Blume–Capel model on the tetragonal lattice of chains, with J₁, J₂, J₃, J₃′, h and D

The infinite tetragonal lattice of chains consists of the integer points (x, y, z), with metric R² = 3x² + 3y² + z². Each site has a spin S = 0 or ±1, and H = Σ J SᵢSⱼ + Σ D Sᵢ² − Σ h Sᵢ, counting each pair once, with couplings labelled by symmetry class.

class | R² | example | pairs per site
1 | 1 | (0,0,0) to (0,0,1) | 1
2 | 3 | (0,0,0) to (1,0,0) | 2
3 | 4 | (0,0,0) to (1,0,1), Δz = ±1 | 4
3′ | 4 | (0,0,0) to (0,0,2), Δz = ±2 | 1

Bound the ground-state energy per site, E₀, for (J₁, J₂, J₃, J₃′, h, D) = (4, 3, 2, 3, 36, 6), (20, 12, 12, −9, 150, −6), (5, 3, 3, −2, 16, 12) and (6, 2, 1, 2, 6, 1).

With spatial averages M = ⟨S⟩, Q = ⟨S²⟩ and C = ⟨SᵢSⱼ⟩, the energy per site is E = J₁C₁ + 2J₂C₂ + 4J₃C₃ + J₃′C₃′ − hM + DQ. An inequality that holds in every state of a small cluster can be averaged over all the cluster's symmetry images. That makes it a linear constraint on these moments in any configuration, periodic or not. Below, a, b, c, … are the values on a cluster's sites, in order, and brackets give the classes of their pairs. Each step adds a constraint that the last optimum violates, and minimizes E again. The steps were picked from a wider search, with the final certificate known.

For (4, 3, 2, 3, 36, 6), E = −36M + 6Q + 4C₁ + 6C₂ + 8C₃ + 3C₃′. Term by term, E ≥ −57 at the moments (M, Q, C₁, C₂, C₃, C₃′) = (1, 0, −1, −1, −1, −1).
On the site a (0,0,0), the integer N = a has ⟨N⟩ = M and ⟨N²⟩ = Q, so N(N−1) ≥ 0 gives L₁ = −M + Q ≥ 0. It was −1 at the last optimum; now linear programming gives E ≥ −51 at (1, 1, −1, −1, −1, −1).
On (0,0,0), (1,0,1) [in class 3], −a − b + ab ≥ −1 in all 3² states, so L₂ = 1 − 2M + C₃ ≥ 0. It was −2; now E ≥ −35 at (1, 1, −1, −1, 1, −1).
On (0,0,0), (1,0,0) [in class 2], −a − b + ab ≥ −1 in all 3² states, so L₃ = 1 − 2M + C₂ ≥ 0. It was −2; now E ≥ −23 at (1, 1, −1, 1, 1, −1).
On (0,0,0), (0,0,2) [in class 3′], −a − b + ab ≥ −1 in all 3² states, so L₄ = 1 − 2M + C₃′ ≥ 0. It was −2; now E ≥ −21 at (0, 0, −1, −1, −1, −1).
On the equilateral triangle a (0,0,0), b (1,0,1), c (0,0,2) [ab, bc in class 3; ac in 3′], (a+b+c−1)(a+b+c−2) ≥ 0 gives L₅ = 2 − 9M + 3Q + 4C₃ + 2C₃′ ≥ 0. It was −4; now E ≥ −55/3 at (2/3, 2/3, −1, 1/3, 1/3, 1/3).
On the rectangle a (0,0,0), b (1,0,0), c (0,0,1), d (1,0,1) [ac, bd in 1; ab, cd in 2; ad, bc in 3], N = a+b+c+d has ⟨N⟩ = 4M and ⟨N²⟩ = 4Q + 4C₁ + 4C₂ + 4C₃, so (N−2)(N−3) ≥ 0 gives L₆ = 3 − 10M + 2Q + 2C₁ + 2C₂ + 2C₃ ≥ 0. It was −3; now E ≥ −37/3 at (2/3, 2/3, 1/2, 1/3, 1/3, 1/3).
The certificate is E + 37/3 = (4/3)L₂ + 2L₃ + (5/3)L₄ + (2/3)L₅ + 2L₆, in which no term is negative. From above, a search of periodic cells suggests S = 0 where 3x + 3y + z ≡ 0, 1 mod 6; otherwise S = +1 (6-site cell). Per cell SᵢSⱼ sums to 3 over 6, 4 over 12, 8 over 24 and 2 over 6 pairs, which matches the optimum, so E₀ = −37/3.
Relative to the ordering energy (a uniformly random configuration’s energy minus this one’s), 4 + 37/3 = 49/3, the gap went 273%, 237%, 139%, 65%, 53%, 37%, 0, and dropping one constraint reopens it to 4.1% (L₂), 11% (L₃), 12% (L₄), 16% (L₅) or 37% (L₆). For general couplings the multipliers are (h + D − 2J₁ − 4J₂ − 8J₃ − 2J₃′)/2 on L₁, (2h − 3J₁ − 8J₂ − 4J₃ − 4J₃′ − 2D)/3 on L₂, 2J₂ − J₁ on L₃, (J₃′ + h − 4J₂ − 8J₃ − D)/3 on L₄, (4J₂ + 8J₃ + 2J₃′ − h + D)/6 on L₅ and J₁/2 on L₆. Varying h alone, the proof holds for 36 ≤ h ≤ 40. Above 40 the structure is beaten by S = 0 where 2x + 2y + z ≡ 0 mod 4; otherwise S = +1 (4-site cell), with moments (3/4, 3/4, 1/2, 1/2, 1/2, 1/2).

For (20, 12, 12, −9, 150, −6), E = −150M − 6Q + 20C₁ + 24C₂ + 48C₃ − 9C₃′. With L₁ to L₆, E ≥ −97 at (0, 1, −1/2, −1, −1, 1).
On (0,0,0), (1,0,0), (0,0,1) [ac in 1; ab in 2; bc in 3], (a+b+c)(a+b+c−1) ≥ 0 gives L₇ = −3M + 3Q + 2C₁ + 2C₂ + 2C₃ ≥ 0. It was −2; now E ≥ −93 at (2/7, 1, −3/14, −3/7, −3/7, 1).
On the sites of L₆, N = a+b+c+d has ⟨N⟩ = 4M and ⟨N²⟩ = 4Q + 4C₁ + 4C₂ + 4C₃, so (N−1)(N−2) ≥ 0 gives L₈ = 1 − 6M + 2Q + 2C₁ + 2C₂ + 2C₃ ≥ 0. It was −6/7; now E ≥ −90 at (1/2, 1, 0, 0, 0, 1).
The certificate is E + 90 = 28L₂ + 4L₃ + (13/2)L₆ + (7/2)L₈ + 26(1 − Q) + 9(1 − C₃′). Take S = −1 at (0,0,0); otherwise S = +1, with periods (0,0,2), (1,1,0), (1,−1,0) (4-site cell). Per cell SᵢSⱼ sums to 0 over 4, 0 over 8, 0 over 16 and 4 over 4 pairs, which matches the optimum, so E₀ = −90.
Relative to the ordering energy, −4 + 90 = 86, the gap went 8.1%, 3.5%, 0, and dropping one constraint reopens it to 20% (L₂), 4.7% (L₃), 15% (L₆) or 3.5% (L₈). As C₃ = L₂ − (1/2)L₆ + (1/2)L₈, any configuration within ε of E₀ has −(1/13)ε ≤ C₃ ≤ (1/7)ε.

For (5, 3, 3, −2, 16, 12), E = −16M + 12Q + 5C₁ + 6C₂ + 12C₃ − 2C₃′. With L₁ to L₈, E ≥ −9 at (0, 0, 1, 0, −1, 1).
On the sites of L₂, (a+b)(a+b−1) ≥ 0 gives L₉ = −M + Q + C₃ ≥ 0. It was −1; now E ≥ −11/2 at (0, 1, 1/2, −1, −1, 1).
On the sites of L₆, N = a+b+c+d has ⟨N⟩ = 4M and ⟨N²⟩ = 4Q + 4C₁ + 4C₂ + 4C₃, so N(N−1) ≥ 0 gives L₁₀ = −M + Q + C₁ + C₂ + C₃ ≥ 0. It was −1/2; now E ≥ −7/2 at (1/4, 1/4, 1/2, −1/2, 0, 1).
On the sites of L₃, (a+b)(a+b−1) ≥ 0 gives L₁₁ = −M + Q + C₂ ≥ 0. It was −1/2, but (1/4, 3/4, 1/2, −1/2, −1/2, 1) still reaches −7/2.
On the sites of L₄, (a−b)(a−b−1) ≥ 0 gives L₁₂ = Q − C₃′ ≥ 0. It was −1/4; now E ≥ −3 at (1/4, 3/4, 1/2, −1/2, −1/2, 3/4).
The certificate is E + 3 = 2L₂ + L₃ + 5L₉ + 5L₁₀ + 2L₁₂. Take S = −1 where x + y ≡ 0 mod 2; otherwise S = +1 (2-site cell). Per cell SᵢSⱼ sums to 2 over 2, −4 over 4, −8 over 8 and 2 over 2 pairs, and the moments are (0, 1, 1, −1, −1, 1), so E₀ = −3.
Relative to the ordering energy, 8 + 3 = 11, the gap went 55%, 23%, 4.5%, 4.5%, 0, and dropping one constraint reopens it to 4.5% (L₂), 22% (L₉), 23% (L₁₀) or 4.5% (L₁₂). Dropping just L₃ costs nothing. The simpler choice of S = 0 everywhere has moments (0, 0, 0, 0, 0, 0), so the certificate's nonzero terms are L₂ = 1 and L₃ = 1, and it lies 2·1 + 1 = 3 above the lower bound.

For (6, 2, 1, 2, 6, 1), E = −6M + Q + 6C₁ + 4C₂ + 4C₃ + 2C₃′. With L₁ to L₁₂, E ≥ −7 at (0, 1, −1, −1, 1, −1).
On (0,0,0), (0,0,1), (0,0,2) [ab, bc in 1; ac in 3′], ab + ac + bc ≥ −1 in all 3³ states, so L₁₃ = 1 + 2C₁ + C₃′ ≥ 0. It was −2; now E ≥ −5 at (1/4, 1, −1/4, −1/2, 0, −1/2).
The certificate is E + 5 = L₄ + 4L₁₀ + L₁₃ + 3(1 − Q). Take S = −1 where 2x + 2y + z ≡ 0, 1 mod 4; otherwise S = +1 (4-site cell). Per cell SᵢSⱼ sums to 0 over 4, −8 over 8, 0 over 16 and −4 over 4 pairs, and the moments are (0, 1, 0, −1, 0, −1), so E₀ = −5.
Relative to the ordering energy, 2/3 + 5 = 17/3, the gap went 35%, 0, and dropping one constraint reopens it to 8.1% (L₄), 35% (L₁₀) or 35% (L₁₃). The simpler choice of S = −1 where x + y + z ≡ 0 mod 2; otherwise S = +1 (2-site cell) has moments (0, 1, −1, −1, 1, 1), so the certificate's nonzero term is L₄ = 2, and it lies 2 above the lower bound.

The searches whose results were kept took 0.07 s, with candidate clusters and inequalities already listed.